Choosing operators to bound an observable: 8 electrons in 6 orbitals of hydrazoic acid with its N1–N2–N3 angle at 85°

Hydrazoic acid (HN₃, SMILES N=[N+]=[N-], with its heavy atoms numbered from the left), with its N1–N2–N3 angle set to 85°. It lies in the xy plane. Bond lengths in Å: N1–N2 1.19; N2–N3 1.12. We keep 8 electrons in 6 delocalized RHF/6-31G orbitals, named by their main parts, and freeze the other 14. Filled in the mean field: 1 = sp(N3) − sp(N2), 2 = πz(N2–N3) + πz(N1–N2), 3 = sp(N3) + sp(N2), 4 = πz(N2–N3) − πz(N1–N2). Empty: 5 = πz*(N1–N2–N3), 6 = sp(N1) − p(N3).

Let a_p and b_p remove an up and a down electron from orbital p, and E_pq = a_p†a_q + b_p†b_q. Then H = Σ h_pq E_pq + ½ Σ (pq|rs) (E_pq E_rs − δ_qr E_ps) is defined by these rounded integrals, with h_pq = h_qp and (pq|rs) = (qp|rs) = (rs|pq). Any others are set to zero. That can drop small repulsion integrals. With that and the rounding, this H is only a model of the active space. Energies are in millihartree.
h11 = −3778, h22 = −3739, h33 = −3640, h44 = −3126, h55 = −3332, h66 = −3498, h13 = −19, h16 = 70, h24 = −272, h25 = 150, h36 = −28, h45 = −241
(11|11) = 639, (11|22) = 440, (11|33) = 444, (11|44) = 418, (11|55) = 448, (11|66) = 573, (22|22) = 500, (22|33) = 457, (22|44) = 444, (22|55) = 516, (22|66) = 472, (33|33) = 639, (33|44) = 345, (33|55) = 525, (33|66) = 400, (44|44) = 500, (44|55) = 433, (44|66) = 481, (55|55) = 567, (55|66) = 462, (66|66) = 665
(12|12) = 34, (13|13) = 144, (14|14) = 41, (15|15) = 48, (16|16) = 82, (23|23) = 30, (24|24) = 117, (25|25) = 133, (26|26) = 14, (34|34) = 8, (35|35) = 47, (36|36) = 26, (45|45) = 93, (46|46) = 22, (56|56) = 13
(11|13) = 113, (11|16) = −7, (11|24) = 123, (11|25) = 45, (11|36) = 24, (11|45) = 111, (22|13) = −18, (22|16) = −15, (22|24) = 24, (22|25) = −37, (22|36) = −5, (22|45) = 19, (33|13) = −120, (33|16) = 26, (33|24) = 31, (33|25) = −121, (33|36) = −38, (33|45) = 28, (44|13) = 38, (44|16) = −27, (44|24) = −20, (44|25) = 65, (44|36) = 9, (44|45) = −20, (55|13) = −55, (55|16) = −7, (55|24) = 18, (55|25) = −84, (55|36) = −18, (55|45) = 14, (66|13) = 93, (66|16) = −42, (66|24) = 77, (66|25) = 71, (66|36) = 30, (66|45) = 66
(12|14) = 32, (12|15) = 18, (12|26) = −4, (12|34) = 13, (12|35) = 25, (12|46) = −4, (12|56) = −5, (13|16) = −8, (13|24) = 52, (13|25) = 99, (13|36) = 41, (13|45) = 48, (14|15) = 36, (14|23) = 16, (14|26) = −4, (14|34) = 16, (14|35) = 9, (14|46) = −5, (14|56) = −3, (15|23) = 32, (15|26) = −5, (15|34) = 14, (15|35) = −16, (15|46) = −6, (15|56) = −2, (16|24) = 7, (16|25) = −21, (16|36) = 22, (16|45) = 5, (23|34) = 7, (23|35) = −28, (23|56) = 3, (24|25) = 14, (24|36) = 20, (24|45) = 101, (25|36) = 27, (25|45) = 12, (26|35) = 2, (26|46) = 7, (26|56) = 12, (34|35) = 4, (35|46) = 2, (35|56) = −4, (36|45) = 16, (46|56) = 6

E₀ is the lowest energy of this finite-basis H for 8 electrons with total spin 0. ⟨H⟩ is linear in the moments γ_pq = ⟨E_pq⟩ and Γ(pq|rs) = ⟨E_pq E_rs⟩ − δ_qr γ_ps, the spin-free one- and two-electron reduced density matrices (RDMs). As H is real, we can take the state to be real, with γ_pq = γ_qp and Γ(pq|rs) = Γ(rs|pq) = Γ(qp|sr). Minimizing ⟨H⟩ over all values of the moments that meet a chosen set of necessary conditions is a semidefinite program, and gives a lower bound (the variational 2-RDM method, or bootstrap).

Our operators are the excitations E_pq, the triplet excitations M_pq = √6 b_p†a_q, the singlet pairs S_pq = b_q a_p + b_p a_q, the triplet pairs T_pq = √6 a_q a_p, the hole pairs S† and T†, and c_p = √2 a_p and c†. The square roots only clear fractions. Averaging a state over all directions of its spin leaves γ and Γ unchanged, so we always do so, for trial states too. Then γ and Γ determine the averages of our operators' products. Normal ordering gives
⟨E_pq†E_rs⟩ = δ_pr γ_qs + Γ(qp|rs)
⟨M_pq†M_rs⟩ = 3δ_pr γ_qs − Γ(qp|rs) − 2Γ(qs|rp)
⟨S_pq†S_rs⟩ = Γ(pr|qs) + Γ(ps|qr)
⟨T_pq†T_rs⟩ = Γ(pr|qs) − Γ(ps|qr)
For holes, add 2δ_pq w_rs + 2δ_rs w_pq − δ_ps w_rq − δ_rq w_ps to each Γ(pq|rs), where w = δ − γ.

The N-representability conditions that we impose are:
- Sum rules, two for the number of electrons and one for the total spin: Σ γ_pp = 8, Σ_r Γ(pq|rr) = 7γ_pq and Σ_r Γ(pr|rq) = −2γ_pq.
- Box bounds: 0 ≤ γ_pp ≤ 2, 0 ≤ Γ(pp|qq) ≤ 4, and any other γ is within ±1 and Γ within ±2.
- ⟨A†A⟩ ≥ 0 for each single operator A above.
- The square O†O has ⟨O†O⟩ ≥ 0 for every real combination O of the operators in a chosen basis, so that their moment matrix ⟨A†B⟩ is positive semidefinite. It has a block for each type of operator, and the constant 1 counts as type E. Complete blocks give the P (S, T), Q (S†, T†) and G (E, M) conditions.

This H is small enough to diagonalize, so we do that first. To make a trial state, we take the main kets of the exact lowest state, and optimize and round their amplitudes. This trial state, which we don't normalize, gives an upper bound. In its kets, pq creates the singlet pair a_p†b_q† + a_q†b_p†, and pp creates a_p†b_p†.
ψ = 200|11 22 33 44⟩ − 25|11 22 33 55⟩ − 20|11 33 44 55⟩ − 14|22 33 44 66⟩ − 8|11 22 33 66⟩ − 7|11 22 44 55⟩ + 6|11 22 36 44⟩ − 6|11 25 33 44⟩ − 6|22 33 44 55⟩ − 5|11 25 36 44⟩ − 4|11 22 36 45⟩ + 4|11 24 33 55⟩ − 4|13 22 44 55⟩ + 4|13 22 44 66⟩ + 4|16 25 33 44⟩ − 3|11 22 33 45⟩ − 3|11 22 36 55⟩ − 3|11 22 44 66⟩ − 3|16 22 33 44⟩ + 2|11 24 33 66⟩ + 2|15 22 33 46⟩ + 2|15 26 33 44⟩ + 2|16 22 33 55⟩ + 2|22 33 55 66⟩ + |11 24 36 55⟩
Its energy is U ≈ −16887.075, and its correlation energy, counted from its first ket, is 43. The orbitals hold 1.99, 1.97, 1.99, 1.96, 0.07 and 0.02 electrons. By the gap we mean U minus the lower bound, and by a gain or loss a rise or fall of the lower bound. We also solve with complete blocks beforehand, and use that bound and E₀ to judge our progress and decide when to stop.

We want to bound X = Γ(16|16) in the lowest state with this number and spin. It is twice the amplitude for moving a pair between orbitals 1 and 6, and is −0.14 in ψ. That lowest state has ⟨H⟩ ≤ U, so we add that to the conditions, and find the least and the greatest X that they allow. We start from 73 operators, and drop 11 that add little to the energy's bound. That gives this basis:
Block E: all but E33 and E65
Block M: all but M11, M13, M21, M22, M23, M31, M33, M43 and M66

We first find the interval that complete blocks allow, so that we can stop if ours gets nearly as narrow. At each step we look for single operators or groups of up to three that would rule out the solution at either end, and shortlist them by cheap estimates that use ψ. We try each candidate by solving for both ends again, and keep the one that narrows the interval most per operator. Those that we show or work through are picked afterwards: the winner, the best for each end and for the energy, and a sample that favours the better ones. We give each with the lowest eigenvalue that its block would have at each end's solution, and with what it would gain for the energy's own lower bound. The ends are rounded outwards, and their rises and falls follow from the rounded ends. Choices are made before rounding, and ties or very near ties are broken arbitrarily. Gains, losses and computed bounds follow from the rounded gaps, so a very small gain or loss shows as zero. Moments, matrix entries, weights and other diagnostics are each rounded from unrounded values, so they can disagree in the last digits, or show as zero when small. Numbers are computed in floating point unless they are called proved. Proved bounds are also rounded outwards, and the proof rounds U up. By the minimizer we mean the optimal moments, taken near their analytic centre if they aren't unique.

Step 1. Now −0.656 ≤ X ≤ 0.315, and the gap is 48.2. We try 17 candidates, and show 8.
The solution with the greatest X has Γ(45|45) = −0.47 (−0.24 in ψ; coefficient 93 in ⟨H⟩, counting every term with this moment), Γ(44|44) = 1.78 (1.96 in ψ), Γ(24|24) = −0.05 (0.02 in ψ; coefficient 117 in ⟨H⟩), γ22 = 1.94, γ44 = 1.84, γ55 = 0.18, Γ(22|22) = 1.90, Γ(25|25) = −0.29 and Γ(55|55) = 0.15. For O = S22† + 0.9 S44† + 0.4 S55†,
⟨O†O⟩ = [4 − 4γ22 + 2Γ(22|22)] + 0.81[4 − 4γ44 + 2Γ(44|44)] + 0.16[4 − 4γ55 + 2Γ(55|55)] + 3.6Γ(24|24) + 1.6Γ(25|25) + 1.44Γ(45|45) = 0.04 + 0.16 + 0.57 − 0.18 − 0.46 − 0.68 = −0.55, against 0.14 in ψ.
add | eigenvalue at the least X | at the greatest | rise of the least X | fall of the greatest | gain for the energy
E65 | −0.049 | −0.019 | 0.004 | 0.003 | 0.4
M11 | −0.0065 | −0.036 | 0.000 | 0.002 | 0.1
M23 | −0.014 | −0.037 | 0.000 | 0.002 | 0.4
M31 | −0.10 | −0.0072 | 0.003 | 0.000 | 0.1
M66 | −0.073 | −0.13 | 0.002 | 0.005 | 0.4
S11†, S55†, S66† | −0.38 | −0.18 | 0.044 | 0.021 | 3.7
S22†, S44†, S55† | −0.35 | −0.29 | 0.031 | 0.040 | 6.1
S33†, S55† | −0.071 | −0.074 | 0.005 | 0.004 | 0.7
We keep S22†, S44† and S55†.

Step 2. Now −0.625 ≤ X ≤ 0.275, and the gap is 42.1. We try 24 candidates, and show 9.
The solution with the least X has Γ(44|44) = 1.78 (1.96 in ψ) and Γ(45|45) = −0.45 (−0.24 in ψ; coefficient 93 in ⟨H⟩). For A = S44†, B = S36†, C = S22† and D = S55†,
⟨A†A⟩ = 4 − 4γ44 + 2Γ(44|44) = 0.254
⟨A†B⟩ = 2Γ(34|64) = 0.068, ⟨B†B⟩ = 2 − γ33 − γ66 + Γ(33|66) + Γ(36|63) = 0.04
⟨A†C⟩ = 2Γ(24|24) = 0.088, ⟨B†C⟩ = 2Γ(23|26) = 0.046, ⟨C†C⟩ = 4 − 4γ22 + 2Γ(22|22) = 0.12
⟨A†D⟩ = 2Γ(45|45) = −0.89, ⟨B†D⟩ = 2Γ(35|65) = −0.05, ⟨C†D⟩ = 2Γ(25|25) = −0.49, ⟨D†D⟩ = 4 − 4γ55 + 2Γ(55|55) = 3.49
So O = A − 0.9B + 0.7C + 0.3D has ⟨O†O⟩ = −0.11, against 0.054 in ψ.
add | at the least | at the greatest | rise | fall | energy
M22 | −0.057 | −0.079 | 0.004 | 0.004 | 0.5
M43 | −0.020 | −0.033 | 0.001 | 0.001 | 0.0
S11† | −0.37 | −0.23 | 0.019 | 0.025 | 3.2
S11†, S33†, S66† | −1.1 | −0.46 | 0.102 | 0.069 | 13.0
S11†, S66† | −1.0 | −0.28 | 0.081 | 0.056 | 11.2
S16† | −0.041 | 0 | 0.001 | 0.000 | 0.1
S33† | −0.21 | −0.22 | 0.008 | 0.009 | 0.9
S36† | −0.048 | −0.013 | 0.004 | 0.002 | 0.5
S66† | −0.35 | −0.25 | 0.030 | 0.035 | 5.0
We keep S11† and S66†.

Step 3. Now −0.544 ≤ X ≤ 0.219, and the gap is 30.9. We try 21 candidates, and show 6.
The solution with the least X has Γ(16|16) = −0.54 (−0.14 in ψ; coefficient 82 in ⟨H⟩) and Γ(11|11) = 1.82 (1.98 in ψ). For A = S33†, B = S11† and C = S66†,
⟨A†A⟩ = 4 − 4γ33 + 2Γ(33|33) = 0
⟨A†B⟩ = 2Γ(13|13) = −0.13, ⟨B†B⟩ = 4 − 4γ11 + 2Γ(11|11) = 0.35
⟨A†C⟩ = 2Γ(36|36) = −0.37, ⟨B†C⟩ = 2Γ(16|16) = −1.09, ⟨C†C⟩ = 4 − 4γ66 + 2Γ(66|66) = 3.49
So O = A + 0.9B + 0.4C has ⟨O†O⟩ = −0.47, against 0.43 in ψ.
add | at the least | at the greatest | rise | fall | energy
M33 | −0.032 | −0.038 | 0.002 | 0.002 | 0.1
M66 | −0.12 | −0.11 | 0.006 | 0.007 | 0.6
S33† | −0.35 | −0.22 | 0.021 | 0.013 | 1.8
S45† | −0.062 | −0.067 | 0.006 | 0.012 | 1.9
T16†, T25† | −0.065 | −0.033 | 0.002 | 0.002 | 0.4
T35†, T56† | −0.021 | −0.011 | 0.001 | 0.001 | 0.1
We keep S33†, which puts a singlet pair into sp(N3) + sp(N2).

Step 4. Now −0.523 ≤ X ≤ 0.206, and the gap is 29.14. We try 22 candidates, and show 10.
The solution with the least X has γ11 = 1.839 (1.99 in ψ), Γ(14|51) = −0.042 (0.03 in ψ; coefficient 72 in ⟨H⟩), γ44 = 1.88, γ55 = 0.178, Γ(11|11) = 1.839, Γ(11|45) = −0.058, Γ(44|55) = 0.138, Γ(45|45) = −0.39 and Γ(45|54) = −0.03. For O = M11 − 0.8 M45 + 0.1 M54,
⟨O†O⟩ = [3γ11 − 3Γ(11|11)] + 0.64[3γ55 − 2Γ(44|55) − Γ(45|54)] + 0.01[3γ44 − 2Γ(44|55) − Γ(45|54)] + 1.4[Γ(11|45) + 2Γ(14|51)] + 0.48Γ(45|45) = 0.000 + 0.184 + 0.054 − 0.199 − 0.187 = −0.148, against 0.017 in ψ.
add | at the least | at the greatest | rise | fall | energy
E65 | −0.044 | −0.022 | 0.004 | 0.005 | 0.64
M11 | −0.18 | −0.084 | 0.018 | 0.006 | 0.85
M13 | −0.059 | −0.026 | 0.003 | 0.002 | 0.19
M22 | −0.055 | −0.059 | 0.003 | 0.003 | 0.64
M66 | −0.12 | −0.090 | 0.006 | 0.006 | 0.80
S11, S24, S66 | −0.058 | −0.033 | 0.001 | 0.000 | 0.07
S13† | −0.11 | −0.052 | 0.019 | 0.016 | 3.37
S13†, S24† | −0.24 | −0.079 | 0.032 | 0.027 | 5.21
S13†, S24†, S45† | −0.27 | −0.11 | 0.053 | 0.057 | 9.27
S16† | −0.10 | −0.040 | 0.006 | 0.004 | 0.17
We keep S13†, S24† and S45†.

Step 5. Now −0.470 ≤ X ≤ 0.149, and the gap is 19.87. We try 20 candidates, and show 8.
The solution with the least X has Γ(33|66) = 0.27 (0.04 in ψ). For A = M36, B = M13 and C = M55,
⟨A†A⟩ = 3γ66 − 2Γ(33|66) − Γ(36|63) = 0.031
⟨A†B⟩ = −3Γ(13|63) = 0.113, ⟨B†B⟩ = 3γ33 − 2Γ(11|33) − Γ(13|31) = 0.35
⟨A†C⟩ = −2Γ(35|56) − Γ(36|55) = −0.044, ⟨B†C⟩ = −Γ(13|55) − 2Γ(15|53) = −0.02, ⟨C†C⟩ = 3γ55 − 3Γ(55|55) = 0.15
So O = A − 0.3B + 0.2C has ⟨O†O⟩ = −0.015, against 0.0076 in ψ.
add | at the least | at the greatest | rise | fall | energy
E65 | −0.049 | −0.026 | 0.005 | 0.006 | 0.60
M11 | −0.17 | −0.066 | 0.030 | 0.010 | 1.25
M13 | −0.059 | −0.028 | 0.005 | 0.003 | 0.24
M21 | −0.094 | −0.038 | 0.005 | 0.005 | 0.35
M31 | −0.030 | −0.020 | 0.002 | 0.002 | 0.17
S16† | −0.087 | −0.035 | 0.008 | 0.005 | 0.37
S25† | −0.078 | −0.045 | 0.014 | 0.018 | 1.69
T35†, T56† | −0.016 | −0.0089 | 0.001 | 0.000 | 0.02
We keep M11, which flips the spin in sp(N3) − sp(N2).

Step 6. Now −0.440 ≤ X ≤ 0.139, and the gap is 18.62. We try 18 candidates, and show 9.
The solution with the least X has Γ(26|62) = −0.13 (−0.02 in ψ; coefficient 14 in ⟨H⟩) and Γ(26|56) = −0.04 (0.00 in ψ; coefficient 24 in ⟨H⟩). For A = E26, B = E65, C = E32 and D = E46,
⟨A†A⟩ = γ66 + Γ(26|62) = 0.006
⟨A†B⟩ = Γ(26|56) = −0.035, ⟨B†B⟩ = γ55 + Γ(56|65) = 0.063
⟨A†C⟩ = Γ(23|26) = 0.001, ⟨B†C⟩ = Γ(23|65) = −0.028, ⟨C†C⟩ = γ22 + Γ(23|32) = 0.02
⟨A†D⟩ = Γ(26|64) = −0.006, ⟨B†D⟩ = Γ(46|56) = 0.043, ⟨C†D⟩ = Γ(23|46) = 0.006, ⟨D†D⟩ = γ66 + Γ(46|64) = 0.04
So O = A + 0.9B + 0.6C − 0.6D has ⟨O†O⟩ = −0.057, against 0.050 in ψ.
add | at the least | at the greatest | rise | fall | energy
E65 | −0.040 | −0.021 | 0.006 | 0.005 | 0.47
M13 | −0.063 | −0.017 | 0.007 | 0.003 | 0.23
M13, M31 | −0.10 | −0.018 | 0.013 | 0.004 | 1.33
M21 | −0.064 | −0.028 | 0.004 | 0.004 | 0.23
M23 | −0.012 | −0.013 | 0.001 | 0.002 | 0.23
M43 | −0.029 | −0.026 | 0.004 | 0.005 | 0.55
S25† | −0.067 | −0.042 | 0.017 | 0.017 | 1.58
S36† | −0.021 | −0.019 | 0.002 | 0.004 | 0.27
T26†, T35† | −0.023 | −0.015 | 0.002 | 0.001 | 0.06
We keep S25†.

Step 7. Now −0.423 ≤ X ≤ 0.122, and the gap is 17.04. We try 19 candidates, and show 7.
The solution with the least X has Γ(22|55) = 0.17 (0.09 in ψ) and γ22 = 1.959 (1.975 in ψ). For A = M22, B = M42 and C = M55,
⟨A†A⟩ = 3γ22 − 3Γ(22|22) = 0
⟨A†B⟩ = −3Γ(22|24) = 0.071, ⟨B†B⟩ = 3γ22 − 2Γ(22|44) − Γ(24|42) = 0.21
⟨A†C⟩ = −Γ(22|55) − 2Γ(25|52) = −0.043, ⟨B†C⟩ = −Γ(24|55) − 2Γ(25|54) = −0.01, ⟨C†C⟩ = 3γ55 − 3Γ(55|55) = 0.08
So O = A − 0.3B + 0.3C has ⟨O†O⟩ = −0.041, against 0.0079 in ψ.
add | at the least | at the greatest | rise | fall | energy
M13, M31 | −0.10 | −0.016 | 0.016 | 0.003 | 1.33
M22 | −0.049 | −0.036 | 0.006 | 0.005 | 0.61
M31 | −0.053 | −0.015 | 0.007 | 0.001 | 0.71
M33 | −0.026 | −0.031 | 0.001 | 0.003 | 0.39
S16† | −0.076 | −0.0070 | 0.007 | 0.000 | 0.28
S26†, S46† | −0.041 | −0.0059 | 0.004 | 0.000 | 0.16
S36† | −0.020 | −0.021 | 0.003 | 0.005 | 0.49
We keep M22.

Step 8. Now −0.417 ≤ X ≤ 0.117, and the gap is 16.43. We try 17 candidates, and show 9.
The solution with the least X has γ44 = 1.92 (1.96 in ψ) and Γ(34|43) = −1.90 (−1.95 in ψ; coefficient 8 in ⟨H⟩). For A = M34, B = M43, C = M65 and D = M64,
⟨A†A⟩ = 3γ44 − 2Γ(33|44) − Γ(34|43) = 0.0463
⟨A†B⟩ = −3Γ(34|34) = −0.0751, ⟨B†B⟩ = 3γ33 − 2Γ(33|44) − Γ(34|43) = 0.192
⟨A†C⟩ = −Γ(34|56) − 2Γ(36|54) = −0.0343, ⟨B†C⟩ = −Γ(34|65) − 2Γ(35|64) = −0.004, ⟨C†C⟩ = 3γ55 − 2Γ(55|66) − Γ(56|65) = 0.131
⟨A†D⟩ = −Γ(34|46) − 2Γ(36|44) = −0.283, ⟨B†D⟩ = −3Γ(34|64) = 0.01, ⟨C†D⟩ = 3γ45 − 2Γ(45|66) − Γ(46|65) = −0.01, ⟨D†D⟩ = 3γ44 − 2Γ(44|66) − Γ(46|64) = 5.51
So O = A + 0.4B + 0.3C + 0.05D has ⟨O†O⟩ = −0.0072, against 0.024 in ψ.
add | at the least | at the greatest | rise | fall | energy
M21 | −0.025 | −0.0058 | 0.001 | 0.000 | 0.01
M31 | −0.043 | −0.016 | 0.006 | 0.002 | 0.53
M33 | −0.019 | −0.032 | 0.001 | 0.003 | 0.32
M43 | −0.029 | −0.026 | 0.004 | 0.004 | 0.60
M66 | −0.015 | −0.021 | 0.001 | 0.003 | 0.32
S16† | −0.077 | −0.010 | 0.009 | 0.001 | 0.26
S36† | −0.024 | −0.022 | 0.004 | 0.005 | 0.47
T12†, T14† | −0.037 | 0.0055 | 0.003 | 0.000 | 0.09
T26†, T35†, T56† | −0.053 | −0.025 | 0.010 | 0.003 | 0.78
We keep S16†, which puts a singlet pair into sp(N3) − sp(N2) and sp(N1) − p(N3).

Step 9. Now −0.408 ≤ X ≤ 0.116, and the gap is 16.17. We try 16 candidates, and show 10.
The solution with the least X has Γ(33|36) = 0.11 (0.07 in ψ; coefficient −76 in ⟨H⟩) and Γ(33|33) = 1.954 (1.982 in ψ). For A = S33†, B = S36† and C = S44†,
⟨A†A⟩ = 4 − 4γ33 + 2Γ(33|33) = 0.023
⟨A†B⟩ = −2γ36 + 2Γ(33|36) = 0.032, ⟨B†B⟩ = 2 − γ33 − γ66 + Γ(33|66) + Γ(36|63) = 0.028
⟨A†C⟩ = 2Γ(34|34) = 0.049, ⟨B†C⟩ = 2Γ(34|64) = −0.009, ⟨C†C⟩ = 4 − 4γ44 + 2Γ(44|44) = 0.13
So O = A − 0.7B − 0.4C has ⟨O†O⟩ = −0.032, against 0.011 in ψ.
add | at the least | at the greatest | rise | fall | energy
E65 | −0.029 | −0.014 | 0.004 | 0.004 | 0.30
M13 | −0.038 | −0.0081 | 0.007 | 0.001 | 0.23
M23 | −0.010 | −0.011 | 0.001 | 0.001 | 0.19
M31 | −0.042 | −0.013 | 0.004 | 0.002 | 0.63
M33 | −0.017 | −0.028 | 0.000 | 0.003 | 0.32
M43 | −0.027 | −0.027 | 0.003 | 0.005 | 0.57
S12†, S23†, S56† | −0.016 | −0.021 | 0.001 | 0.006 | 0.40
S36† | −0.028 | −0.018 | 0.004 | 0.005 | 0.64
S15†, S23†, S35† | −0.041 | −0.025 | 0.012 | 0.015 | 1.40
T26†, T35†, T56† | −0.045 | −0.028 | 0.007 | 0.005 | 0.86
We keep S36†, which puts a singlet pair into sp(N3) + sp(N2) and sp(N1) − p(N3).

Step 10. Now −0.404 ≤ X ≤ 0.111, and the gap is 15.53. We try 15 candidates, and show 6.
The solution with the least X has Γ(22|55) = 0.16 (0.09 in ψ) and Γ(12|53) = −0.04 (0.00 in ψ; coefficient 50 in ⟨H⟩). For A = M25, B = M13 and C = M52,
⟨A†A⟩ = 3γ55 − 2Γ(22|55) − Γ(25|52) = 0.087
⟨A†B⟩ = −2Γ(12|53) − Γ(13|52) = 0.099, ⟨B†B⟩ = 3γ33 − 2Γ(11|33) − Γ(13|31) = 0.26
⟨A†C⟩ = −3Γ(25|25) = 0.63, ⟨B†C⟩ = −Γ(13|25) − 2Γ(15|23) = 0.03, ⟨C†C⟩ = 3γ22 − 2Γ(22|55) − Γ(25|52) = 5.62
So O = A − 0.3B − 0.1C has ⟨O†O⟩ = −0.017, against 0.0073 in ψ.
add | at the least | at the greatest | rise | fall | energy
E65 | −0.024 | −0.011 | 0.005 | 0.003 | 0.42
M13 | −0.033 | −0.0084 | 0.007 | 0.001 | 0.20
M33 | −0.0046 | −0.016 | 0.001 | 0.002 | 0.19
S15†, S23†, S35† | −0.039 | −0.025 | 0.013 | 0.014 | 1.29
M43 | −0.021 | −0.027 | 0.004 | 0.005 | 0.53
T35†, T56† | −0.017 | 0.0025 | 0.002 | 0.000 | 0.01
We keep S15†, S23† and S35†.

Step 11. Now −0.391 ≤ X ≤ 0.097, and the gap is 14.24. We try 22 candidates, and show 8.
The solution with the least X has Γ(11|22) = 3.75 (3.92 in ψ). For A = S12† and B = S35†,
⟨A†A⟩ = 2 − γ11 − γ22 + Γ(11|22) + Γ(12|21) = 0
⟨A†B⟩ = Γ(13|25) + Γ(15|23) = −0.025, ⟨B†B⟩ = 2 − γ33 − γ55 + Γ(33|55) + Γ(35|53) = 0.000
So O = A + B has ⟨O†O⟩ = −0.050, against 0.0031 in ψ.
add | at the least | at the greatest | rise | fall | energy
M31 | −0.053 | −0.0035 | 0.006 | 0.000 | 0.37
M33 | −0.0073 | −0.0089 | 0.000 | 0.002 | 0.07
S12† | −0.030 | −0.011 | 0.011 | 0.005 | 0.56
S12†, S14†, S34† | −0.048 | −0.013 | 0.022 | 0.011 | 1.69
S12†, S56† | −0.034 | −0.022 | 0.012 | 0.010 | 0.78
S14†, S34† | −0.040 | −0.0056 | 0.007 | 0.001 | 0.49
S14†, S34†, S46† | −0.044 | −0.0058 | 0.008 | 0.002 | 0.67
T12†, T14†, T35† | −0.035 | 0.0046 | 0.005 | 0.000 | 0.12
We keep S12†.

Step 12. Now −0.380 ≤ X ≤ 0.092, and the gap is 13.68. We try 21 candidates, and show 8.
The solution with the greatest X has γ66 = 0.07 (0.02 in ψ) and γ55 = 0.087 (0.065 in ψ). For A = T16† and B = T25†,
⟨A†A⟩ = 6 − 3γ11 − 3γ66 + Γ(11|66) − Γ(16|61) = 0
⟨A†B⟩ = Γ(12|65) − Γ(15|62) = 0.021, ⟨B†B⟩ = 6 − 3γ22 − 3γ55 + Γ(22|55) − Γ(25|52) = 0
So O = A − B has ⟨O†O⟩ = −0.042, against 0.0052 in ψ.
add | at the least | at the greatest | rise | fall | energy
E65 | −0.021 | −0.012 | 0.003 | 0.003 | 0.33
M13 | −0.012 | −0.0065 | 0.003 | 0.001 | 0.28
M23 | −0.0080 | −0.011 | 0.001 | 0.001 | 0.08
M43 | −0.012 | −0.019 | 0.001 | 0.002 | 0.24
S14† | −0.022 | −0.0067 | 0.004 | 0.001 | 0.51
S14†, S34† | −0.037 | −0.0076 | 0.011 | 0.006 | 1.13
S56† | −0.011 | −0.014 | 0.001 | 0.005 | 0.22
T16†, T25† | −0.015 | −0.021 | 0.000 | 0.003 | 0.18
We keep S14† and S34†.

Step 13. Now −0.369 ≤ X ≤ 0.086, and the gap is 12.55. We try 18 candidates, and show 5.
The solution with the greatest X has γ55 = 0.085 (0.065 in ψ) and γ66 = 0.07 (0.02 in ψ). For A = S15† and B = S26†,
⟨A†A⟩ = 2 − γ11 − γ55 + Γ(11|55) + Γ(15|51) = 0.0004
⟨A†B⟩ = Γ(12|56) + Γ(16|52) = 0.0068, ⟨B†B⟩ = 2 − γ22 − γ66 + Γ(22|66) + Γ(26|62) = 0.008
So O = A − 0.6B has ⟨O†O⟩ = −0.0049, against 0.016 in ψ.
add | at the least | at the greatest | rise | fall | energy
E65 | −0.026 | −0.010 | 0.007 | 0.004 | 0.61
M23 | −0.0038 | −0.010 | 0.001 | 0.002 | 0.08
M43 | −0.013 | −0.016 | 0.003 | 0.005 | 0.30
S26† | −0.0069 | −0.0062 | 0.001 | 0.002 | 0.20
S46† | −0.019 | −0.0038 | 0.003 | 0.001 | 0.31
We keep E65, which moves an electron from πz*(N1–N2–N3) to sp(N1) − p(N3).

Step 14. Now −0.362 ≤ X ≤ 0.082, and the gap is 11.94. We try 18 candidates, and show 10.
The solution with the greatest X has Γ(22|33) = 3.902 (3.931 in ψ) and Γ(13|22) = 0.012 (0.001 in ψ; coefficient −36 in ⟨H⟩). For A = S12†, B = S23† and C = S56†,
⟨A†A⟩ = 2 − γ11 − γ22 + Γ(11|22) + Γ(12|21) = 0.002
⟨A†B⟩ = −γ13 + Γ(12|23) + Γ(13|22) = −0.001, ⟨B†B⟩ = 2 − γ22 − γ33 + Γ(22|33) + Γ(23|32) = 0.001
⟨A†C⟩ = Γ(15|26) + Γ(16|25) = 0.13, ⟨B†C⟩ = Γ(25|36) + Γ(26|35) = −0.10, ⟨C†C⟩ = 2 − γ55 − γ66 + Γ(55|66) + Γ(56|65) = 1.94
So O = A − 0.8B − 0.1C has ⟨O†O⟩ = −0.018, against 0.0049 in ψ.
add | at the least | at the greatest | rise | fall | energy
M33 | −0.0043 | −0.0050 | 0.001 | 0.002 | 0.14
M43 | −0.010 | −0.015 | 0.002 | 0.004 | 0.15
M66 | −0.0041 | −0.0042 | 0.001 | 0.002 | 0.14
S44, S55, S66 | 0.044 | −0.048 | 0.000 | 0.003 | 0.02
S46† | −0.016 | −0.0038 | 0.003 | 0.001 | 0.35
S56† | −0.015 | −0.012 | 0.004 | 0.005 | 0.32
T16†, T25† | −0.012 | −0.018 | 0.001 | 0.004 | 0.11
T16†, T45† | −0.019 | −0.0041 | 0.001 | 0.001 | 0.13
T25†, T45† | −0.0042 | −0.010 | 0.001 | 0.004 | 0.18
T26†, T35†, T56† | −0.025 | −0.012 | 0.004 | 0.002 | 0.35
We keep S56†, which puts a singlet pair into πz*(N1–N2–N3) and sp(N1) − p(N3).

Step 15. Now −0.358 ≤ X ≤ 0.077, and the gap is 11.62. We try 17 candidates, and show 7.
The solution with the greatest X has γ13 = 0.006 (0.001 in ψ; coefficient −38 in ⟨H⟩). For A = M11 and B = M13,
⟨A†A⟩ = 3γ11 − 3Γ(11|11) = 0.0070
⟨A†B⟩ = 3γ13 − 3Γ(11|13) = 0.0150, ⟨B†B⟩ = 3γ33 − 2Γ(11|33) − Γ(13|31) = 0.020
So O = A − 0.7B has ⟨O†O⟩ = −0.0042, against 0.037 in ψ.
add | at the least | at the greatest | rise | fall | energy
M13 | −0.0026 | −0.0074 | 0.000 | 0.002 | 0.03
M31 | −0.011 | −0.0018 | 0.003 | 0.000 | 0.21
M33 | −0.0025 | −0.0034 | 0.000 | 0.001 | 0.05
M43 | −0.0081 | −0.012 | 0.001 | 0.004 | 0.11
S46† | −0.016 | −0.0038 | 0.002 | 0.001 | 0.27
T16†, T36†, T45† | −0.026 | −0.0083 | 0.005 | 0.003 | 0.98
T26†, T35† | −0.014 | 0.0002 | 0.001 | 0.000 | 0.02
We keep M43.

Step 16. Now −0.357 ≤ X ≤ 0.073, and the gap is 11.51. We try 16 candidates, and show 10.
The solution with the least X has γ11 = 1.93 (1.99 in ψ). For A = M11 and B = M31,
⟨A†A⟩ = 3γ11 − 3Γ(11|11) = 0.004
⟨A†B⟩ = −3Γ(11|13) = −0.022, ⟨B†B⟩ = 3γ11 − 2Γ(11|33) − Γ(13|31) = 0.033
So O = A + 0.5B has ⟨O†O⟩ = −0.010, against 0.0088 in ψ.
add | at the least | at the greatest | rise | fall | energy
M13 | −0.0036 | −0.0067 | 0.001 | 0.002 | 0.03
M23 | −0.0035 | −0.0073 | 0.001 | 0.001 | 0.09
S46† | −0.015 | −0.0038 | 0.003 | 0.001 | 0.34
M31 | −0.012 | −0.0014 | 0.004 | 0.001 | 0.21
S26† | −0.0076 | −0.0063 | 0.001 | 0.002 | 0.22
T16†, T36†, T45† | −0.029 | −0.0084 | 0.005 | 0.002 | 0.96
T25†, T36†, T45† | −0.010 | −0.016 | 0.001 | 0.006 | 0.23
T25†, T45† | −0.0034 | −0.0095 | 0.001 | 0.004 | 0.13
T26†, T35† | −0.015 | −0.00064 | 0.001 | 0.000 | 0.02
T35†, T56† | −0.0073 | 0.0080 | 0.001 | 0.000 | 0.00
We keep S46†.

We have added 24 operators. We stop here to keep the program small. A greedy search for the energy's bound, in which we allow larger groups, would have added E65, M11, M13, M22, M31, S11†, S12†, S13†, S14†, S15†, S16†, S22†, S23†, S24†, S25†, S33†, S34†, S35†, S36†, S44†, S45†, S55†, S56† and S66† instead.
basis | least X | greatest X | energy's gap
chosen for X | −0.36 | 0.08 | 11.17
chosen for the energy | −0.36 | 0.08 | 10.99
complete | −0.31 | 0.01 | 5.74

For a proof, we bound H + fX from below with our basis, where 1/|f| is about the multiplier of the energy condition at each end. The certificates, rounded to rational numbers and verified in exact arithmetic, prove that in every state with this number and spin:
⟨H⟩ + 120X ≥ −16929.6, so ⟨H⟩ ≤ −16887.0 gives X ≥ −0.36.
⟨H⟩ − 92X ≥ −16893.7, so ⟨H⟩ ≤ −16887.0 gives X ≤ 0.08.
So we have proved −0.36 ≤ X ≤ 0.08 in the lowest state of this H with this number and spin. The exact state from our earlier diagonalization has X ≈ −0.14.